Ground-state energy of soft matter in 3 dimensions with the double-Gaussian potential exp(−3r²) − 0.25 exp(−9r²)

Identical classical particles lie in 3 dimensions at mean density 1, with the pair energy v(r) = exp(−3r²) − 0.25 exp(−9r²). They may coincide. Bound e₀, the infimum of the energy per particle e over all periodic configurations, with any cell and any number of particles in it.

Bounds are rounded outwards (lower ones down, upper ones up). Unless stated otherwise, gaps come from the printed bounds, and shares of the gap are rounded so that they add up.

Poisson summation gives, for any smooth and rapidly falling radial h,
e = [ĥ(0) − h(0)]/2 + ½ Σ n (v − h)(r) + ½ Σ m ĥ(k),
where n is the mean number of partners at distance r, m ≥ 0 is the Bragg intensity at |k| > 0 (1 for each reciprocal vector of a lattice), and transforms use exp(−2πik·x). The first term is Cohn and Kumar's bound if h ≤ v and ĥ ≥ 0. Numerically v̂(0) = 1.020, and v̂ dips to −0.0044 at k = 1.38, so h = v isn't allowed.

The best trial crystal from a wider scan, and four of its rivals, with each pair on a site costing v(0) = 0.75. Both v and e use the unrounded r, and e covers all shells, with the tail bounded.
crystal | per site | first three r (n) on other sites | v(r) | e, at most
bcc | 1 | 1.091 (8), 1.26 (6), 1.782 (12) | 0.0281, 0.00855, 7.30×10⁻⁵ | 0.13853
fcc | 1 | 1.122 (12), 1.587 (6), 1.944 (24) | 0.0228, 0.000521, 1.19×10⁻⁵ | 0.13866
ideal hcp | 1 | 1.122 (12), 1.587 (6), 1.833 (2) | 0.0228, 0.000521, 4.19×10⁻⁵ | 0.13867
fcc | 2 | 1.414 (24), 2 (12), 2.449 (48) | 0.00248, 6.14×10⁻⁶, 1.5×10⁻⁸ | 0.405
ideal hcp | 2 | 1.414 (24), 2 (12), 2.309 (4) | 0.00248, 6.14×10⁻⁶, 1.13×10⁻⁷ | 0.405

A certificate of degree 3. With x = πr² and y = πk², the transform takes x, x², x³ times e⁻ˣ to 1.5 − y, 3.75 − 5y + y², 13.125 − 26.25y + 10.5y² − y³ times e⁻ʸ. So
h = (0.441 + 0.116x + 0.0608x² − 0.0107x³) e⁻ˣ has
ĥ = (0.7025625 − 0.139125y − 0.05155y² + 0.0107y³) e⁻ʸ.
Interval arithmetic proves h ≤ v and ĥ ≥ 0. It's nearly tight at r = 1.16 (v = 0.01765, h = 0.01765) and k = 1.16 (ĥ = 2.2×10⁻⁵). With ĥ(0) = 0.70256 it gives e₀ ≥ 0.1307.

Higher degrees, verified in the same way, with the best of five widths. Gaps are relative to the upper bound. The shells (uncertified) are the first with a weight over 0.001 in the relaxed optimum, the cheapest n, m ≥ 0 that obey Poisson's formula to that degree. No configuration need have them.
degree | x/πr² | r (n) | k (m) | lower bound | gap | seconds (for that width)
3 | 1 | 1.158 (14.6) | 1.158 (14.6) | 0.13098 | 5.5% | 0.06
7 | 1 | 1.144 (13.5), 1.918 (33.5) | 1.144 (13.5), 1.918 (33.5) | 0.13399 | 3.3% | 0.1
15 | 1 | 1.142 (13.4), 1.873 (25.2), 2.254 (24.4) | 1.142 (13.4), 1.873 (25.2) | 0.13431 | 3.0% | 0.2
27 | 1 | 1.142 (13.4), 1.871 (24.9), 2.243 (23.8) | 1.142 (13.4), 1.871 (24.9) | 0.13432 | 3.0% | 0.3
41 | 1.5 | 1.142 (13.4), 1.871 (24.9), 2.242 (23.7) | 1.142 (13.4), 1.871 (24.9) | 0.13432 | 3.0% | 0.7
So 0.13432 ≤ e₀ ≤ 0.13853.

The gap, from unrounded values, shell by shell in the best trial state:
shell | n or m | share of gap
r = 1.091 | 8 | 24.6%
r = 1.26 | 6 | 37.8%
r = 1.782 | 12 | 2.6%
k = 1.122 | 12 | 5.0%
k = 1.587 | 6 | 26.9%
k = 1.944 | 24 | 1.0%
Farther shells supply 2.1%.

The last h also proves e₀ ≥ 0.351806ρ − 0.217486 at every density ρ.